The anatomy of a DQG certificate for triplet Ge₂, (6e, 6o)

The bond length is set to 2.38 Å. H is the Coulomb Hamiltonian of 6 electrons in the 6 natural orbitals of a ³B₁g CASSCF/cc-pVTZ solution, with 29 inner orbitals (7 ag, 1 b₁g, 3 b₂g, 3 b₃g, 1 au, 8 b₁u, 3 b₂u, 3 b₃u) kept full. This finite model is defined by its integrals in double precision, and its lower bounds say nothing about the continuum.

Orbitals (D2h labels; main atomic weights):
1 (ag): σ; Ge 4p 55%, Ge 4s 43%
2 (ag): nonbonding σ; Ge 4s 56%, Ge 4p 43%
3 (b₂u), 4 (b₃u): π; Ge 4p 98%
5 (b₂g), 6 (b₃g): π*; Ge 4p 100%

The determinant Φ with occupations |221100⟩ and unpaired spins up lies at −4150.7677 hartree. E is H's lowest triplet eigenvalue, in millihartree (mEh) from there, and −E will be called the correlation energy. Which spin and symmetry blocks of the D, Q and G conditions carry the lower bound, and which squares hold its slack?

Energy bounds are rounded outwards (lower ones down, upper ones up). The gaps and percentages that follow come from the printed numbers, except the channels' shares in Φ and Ψ, which are rounded to add up to 100%.

⟨H⟩ is linear in the one- and two-electron density matrices (the moments), so its minimum under conditions that every state obeys is a lower bound, here certified in interval arithmetic. The minimizing moments are called the optimum. With annihilators a, occupations n = a†a and their total N, ⟨B†B⟩ ≥ 0 for any linear combination B of monomials aa (D), a†a† (Q) or a†a (G). For aaa (T1) or a†aa (T2), the three-electron terms cancel in ⟨B†B + BB†⟩ ≥ 0. T2′ is ⟨B†B + CC†⟩ ≥ 0, where C is of type a†aa and B adds single annihilators to it. The moments are averaged over the triplet (Φ's and Ψ's below, too), and obey the sum rules ⟨S²⟩ = 2 and ⟨X(N − 6)⟩ = 0 for X = 1 or a†a. So the 6 electrons form 5 singlet and 10 triplet pairs, as do the 6 holes. The singlet operators are P(p,q) = (a_p↑a_q↓ + a_q↑a_p↓)/√2, P(p,p) = a_p↑a_p↓ and C(p,q) = (a†_p↑a_q↑ + a†_p↓a_q↓)/√2, and the triplets are represented by R(p,q) = a_p↑a_q↑ and M(p,q) = a†_p↑a_q↓. Each condition thus splits into a singlet and a triplet channel, which are matrices with a row for each operator.

Full CI (24 ³B₁g functions) gives a state Ψ with the leading weights |221100⟩ 0.961, |220011⟩ 0.031, |201120⟩ 0.0039, |201102⟩ 0.0039 and occupations 1.999, 1.984, 0.969, 0.969, 0.039, 0.039. Another triplet lies only about 8.6 mEh higher, so an optimum may resemble a mixture of states more than Ψ. Ψ proves E ≤ −13.502 and is numerically exact, so a lower bound's gap to that is its own slack. DQG gives E ≥ −23.78 in 0.05 s, a gap of 10.278 mEh, or 76% of the correlation energy.

The multipliers found write H − L = Σ w B†B, with L the bound and w ≥ 0 in mEh, up to the sum rules and the spin average. So in Φ the squares add up to −L = 23.78 mEh. These are the largest, with the leading terms of each normalized B (all such details are uncertified).
block | terms of B that annihilate Φ | its other terms | w | ⟨B†B⟩ in Φ | product
G singlet B₁u | 0.67 C(3,6) + 0.67 C(4,5) | 0.23 C(5,4) + 0.23 C(6,3) | 281 | 0.053 | 14.9
Q singlet Ag | 0.69 P†(1,2) + 0.59 P†(2,2) + 0.40 P†(1,1) + … | 0.06 P†(5,5) + 0.06 P†(6,6) | 508 | 0.0076 | 3.86
D singlet Ag | 0.64 P(5,5) + 0.64 P(6,6) + 0.27 P(3,3) + … | 0.16 P(2,2) − 0.04 P(1,2) + … | 119 | 0.028 | 3.33
D triplet B₁g | 0.97 R(5,6) | −0.23 R(3,4) | 31.9 | 0.018 | 0.574
That is 95% of the sum.

In Ψ they add up to the gap, and the bound would be exact if every B annihilated Ψ. These are the largest there.
block | terms of B that annihilate Φ | its other terms | w | ⟨B†B⟩ in Ψ | product
G singlet B₁u | 0.67 C(3,6) + 0.67 C(4,5) | 0.23 C(5,4) + 0.23 C(6,3) | 281 | 0.014 | 3.93
G triplet Ag | 0.70 M(5,5) + 0.70 M(6,6) + 0.12 M(1,1) + … | none above 0.01 | 71.2 | 0.020 | 1.42
D singlet Ag | 0.64 P(5,5) + 0.64 P(6,6) + 0.27 P(3,3) + … | 0.16 P(2,2) − 0.04 P(1,2) + … | 119 | 0.0083 | 0.988
Q singlet Ag | 0.69 P†(1,2) + 0.59 P†(2,2) + 0.40 P†(1,1) + … | 0.06 P†(5,5) + 0.06 P†(6,6) | 508 | 0.00092 | 0.467
That is 66% of the sum.

Each channel's share of those two sums, over all its squares before rounding, and the bound without it:
channel | rows | in Φ | in Ψ | E ≥ without it | factor on the gap
D singlet | 21 | 14% | 19% | −40.3 | ×2.61
D triplet | 15 | 3% | 12% | −26.17 | ×1.23
Q singlet | 21 | 17% | 9% | −41.3 | ×2.70
Q triplet | 15 | < 1% | < 1% | −23.90 | ×1.01
G singlet | 36 | 66% | 44% | −104.9 | ×8.89
G triplet | 36 | < 1% | 16% | −30.68 | ×1.67

Without the G singlet, the optimum violates G, for example on orbitals 3, 4 [π]. Take B₁ = a†₃↑a₄↑ and B₂ = a†₃↓a₄↓.
rounded mean of | Ψ | optimum
B₁†B₁ = (1−n₃↑)n₄↑ = n₄↑ − n₃↑n₄↑ | 0.162 | −0.037
B₂†B₂ = (1−n₃↓)n₄↓ = n₄↓ − n₃↓n₄↓ | 0.162 | −0.037
B₁†B₂ = a†₄↑a₃↑a†₃↓a₄↓ = −a†₃↓a†₄↑a₄↓a₃↑ | −0.162 | −0.105
The last column's −0.037 for B₁ is already impossible, and the cross term makes it worse. For B = B₁ + B₂, ⟨B†B⟩ = −0.037 − 0.037 − 2×0.105 = −0.284, against 0.000 in Ψ.

Without the Q singlet, the optimum violates Q, for example on orbitals 1 [σ] and 3 [π]. Take B₁ = a†₃↑a†₃↓ and B₂ = a†₁↑a†₁↓.
rounded mean of | Ψ | optimum
B₁†B₁ = (1−n₃↑)(1−n₃↓) = 1 − n₃↑ − n₃↓ + n₃↑n₃↓ | 0.031 | 0.015
B₂†B₂ = (1−n₁↑)(1−n₁↓) = 1 − n₁↑ − n₁↓ + n₁↑n₁↓ | 0.000 | −0.020
B₁†B₂ = a₃↓a₃↑a†₁↑a†₁↓ = a†₁↑a†₁↓a₃↓a₃↑ | −0.001 | −0.100
The last column's −0.020 for B₂ is already impossible, and the cross term makes it worse. For B = B₁ + B₂, ⟨B†B⟩ = 0.015 − 0.020 − 2×0.100 = −0.205, against 0.029 in Ψ.

Without the D singlet, the optimum violates D, for example on orbitals 3 [π] and 6 [π*]. Take B₁ = a₃↓a₃↑ and B₂ = a₆↓a₆↑.
rounded mean of | Ψ | optimum
B₁†B₁ = n₃↑n₃↓ | 0.000 | 0.064
B₂†B₂ = n₆↑n₆↓ | 0.004 | 0.036
B₁†B₂ = a†₃↑a†₃↓a₆↓a₆↑ | 0.000 | −0.142
In the last column the cross term's size exceeds the Cauchy–Schwarz limit √(0.064×0.036) = 0.048. For B = B₁ + B₂, ⟨B†B⟩ = 0.064 + 0.036 − 2×0.142 = −0.184, against 0.004 in Ψ.

Without the G triplet, the optimum violates G, for example on orbital 5 [π*]. For B = a†₅↑a₅↓, B†B = (1−n₅↑)n₅↓ = n₅↓ − n₅↑n₅↓ has the mean 0.015 in Ψ, but −0.023 in that optimum.

Without the D triplet, the optimum violates D, for example on orbitals 3 [π] and 6 [π*]. For B = a₆↑a₃↑, B†B = n₃↑n₆↑ has the mean 0.002 in Ψ, but −0.014 in that optimum.

Dropping a single symmetry block of G gives these lower bounds, and factors on the gap.
symmetry | rows | singlet | triplet
Ag | 8 | −23.96 (×1.02) | −30.61 (×1.66)
B₁g | 4 | −24.09 (×1.03) | −23.78 (×1.00)
B₂g | 4 | −23.78 (×1.00) | −23.78 (×1.00)
B₃g | 4 | −23.78 (×1.00) | −23.78 (×1.00)
Au | 4 | −24.15 (×1.04) | −23.78 (×1.00)
B₁u | 4 | −89.6 (×7.40) | −23.78 (×1.00)
B₂u | 4 | −24.23 (×1.04) | −23.78 (×1.00)
B₃u | 4 | −24.23 (×1.04) | −23.78 (×1.00)

Adding three-index channels to DQG, one at a time:
added | rows | E ≥ | gap closed | seconds
T1 doublet | 70 | −21.29 | 24% | 0.05
T1 quartet | 20 | −23.45 | 3.2% | 0.04
T2′ doublet | 222 | −14.100 | 94% | 0.1
T2′ quartet | 90 | −21.36 | 24% | 0.05
all four | 402 | −14.095 | 94% | 0.1